Is there a gap in a four-state chain with the moves 11 ↔ 20 and 22 ↔ 31?

Each site of an infinite chain has the states |0⟩, |1⟩, |2⟩, |3⟩, and H = Σhᵢ, where hᵢ acts on 2 consecutive sites as 2P₁ + 3P₂ + (1/2)P₃, with orthogonal projectors on
P₁: |11⟩ − 3|20⟩
P₂: |22⟩ − 3|31⟩
P₃: the span of |10⟩, |13⟩, |21⟩
Bound Δ, the infimum of the positive spectrum over all finite defects and domain walls between zero-energy states.

All bounds are rounded outwards (lower ones down, upper ones up). The percentage width comes from the printed bounds, as does the percentage after “at least”, which is rounded down.

The moves conserve the count N(1) + 2N(2) + 3N(3). Up to period 3, the repeating patterns on which no term acts are 0, 3, 03, 23, 003, 023, 033 and 233.

Upper bounds. H maps a finite defect in such patterns only to other shapes and positions of it, and any positive level among these is at least Δ. A search of thousands of defects for low levels gave these examples:
- …000 2 000… and …000 11 000… form a closed class, which stays in place. On it 10H = [[18,−6], [−6,7]]. Here the lowest level is (25 − √265)/20 ≤ 0.4361.
- …333 1 333… and …333 22 333… form a closed class, which stays in place. On it 10H = [[32,−9], [−9,3]]. Here the lowest level is (35 − √1165)/20 ≤ 0.04340.
- …333 12 333…, …333 222 333… and …333 231 333… form a closed class, which stays in place. On it 10H = [[27,−9,0], [−9,6,−9], [0,−9,32]]. Here the lowest level is at most 0.03930, a root of 200x³ − 1300x² + 2112x − 81.

On 3 sites, h₁+h₂ splits the strings on which it acts into connected classes:
010 (and 12 more with this spectrum): 1/2
011 020 (and 1 more with this spectrum): [[1,−3], [−3,9]]/5, eigenvalues 0, 2
022 031 (and 1 more with this spectrum): [[3,−9], [−9,27]]/10, eigenvalues 0, 3
110 200 (and 1 more with this spectrum): [[7,−6], [−6,18]]/10, characteristic polynomial 10x² − 25x + 9, eigenvalues (25 − √265)/20, (25 + √265)/20
111 120 201: [[2,−3,−3], [−3,9,0], [−3,0,9]]/5, eigenvalues 0, 9/5, 11/5
122 131 (and 1 more with this spectrum): [[3,−9], [−9,32]]/10, characteristic polynomial 20x² − 70x + 3, eigenvalues (35 − √1165)/20, (35 + √1165)/20
210 (and 1 more with this spectrum): 1
211 220 310: [[7,−6,0], [−6,21,−9], [0,−9,32]]/10, characteristic polynomial 200x³ − 1200x² + 1852x − 597, eigenvalues 0.437, 1.83, 3.73
221 311 320: [[8,−9,0], [−9,29,−6], [0,−6,18]]/10, characteristic polynomial 100x³ − 550x² + 781x − 243, eigenvalues 0.433, 1.64, 3.43
222 231 312: [[6,−9,−9], [−9,27,0], [−9,0,27]]/10, eigenvalues 0, 27/10, 33/10

Lower bounds. Let εₘ be the least nonzero level of m consecutive terms with open ends. Terms more than 1 apart commute, so their products are ≥ 0, and ‖h‖ ≤ 3. Squaring the block and adding its translates, as Knabe did, then gives Δ ≥ (mεₘ − 3)/(m − 1), which no length below makes positive. More flexibly, a semidefinite program makes Σᵢⱼhᵢhⱼ/(m − |i − j|) − γΣhᵢ/m + Y⊗1 − 1⊗Y ≥ 0 on the block, where Y acts on the excited states of m − 1 terms, within each class of strings that they connect. Over all translates Y cancels and only distant products are missing, so H² ≥ γH and Δ ≥ γ.
m | largest matrix | εₘ ≥ | in the class of | unknowns in Y | γ | seconds
2 | 3 | 0.0433 | 122 | 5 | fails (≈ −0.89) | 0.03
3 | 6 | 0.00417 | 2222 | 49 | fails (≈ −0.13) | 0.1
4 | 9 | 0.00417 | 02222 | 312 | 0.0160 | 2
5 | 15 | 0.00417 | 002222 | 1700 | 0.0273 | 12

What mattered at m = 5. Each version of that inequality is limited by a worst block state (uncertified), whose products at distance 0, 1, … add up to about the best γ, in units of its energy. With Y = 0 it has <1, 7, 46, 28, 19% of its energy on successive terms (averaged over degenerate states), whereas Y forces equal shares.
version | % of its energy in the leading parts of h | products by distance | γ
Y = 0 | P₃: 82, P₂: 18 | 0.948, −1.122, ≈0, ≈0, ≈0 | none
no products beyond distance 1 | P₃: 79, P₂: 21 | 1.014, −1.379 | none
full | P₃: 90, P₂: 10 | 0.7568, −0.9862, 0.2457, 0.0092, 0.0018 | 0.0273

So 0.0273 ≤ Δ ≤ 0.03930, a width of 31% of the upper bound. The level ε₅ ≤ 0.00418, with ≈0, ≈0, 4.5, 91.0, 4.5% of its energy on successive terms (averaged over its degenerate states), lies at least 84% below Δ: the ends put it inside the bulk gap.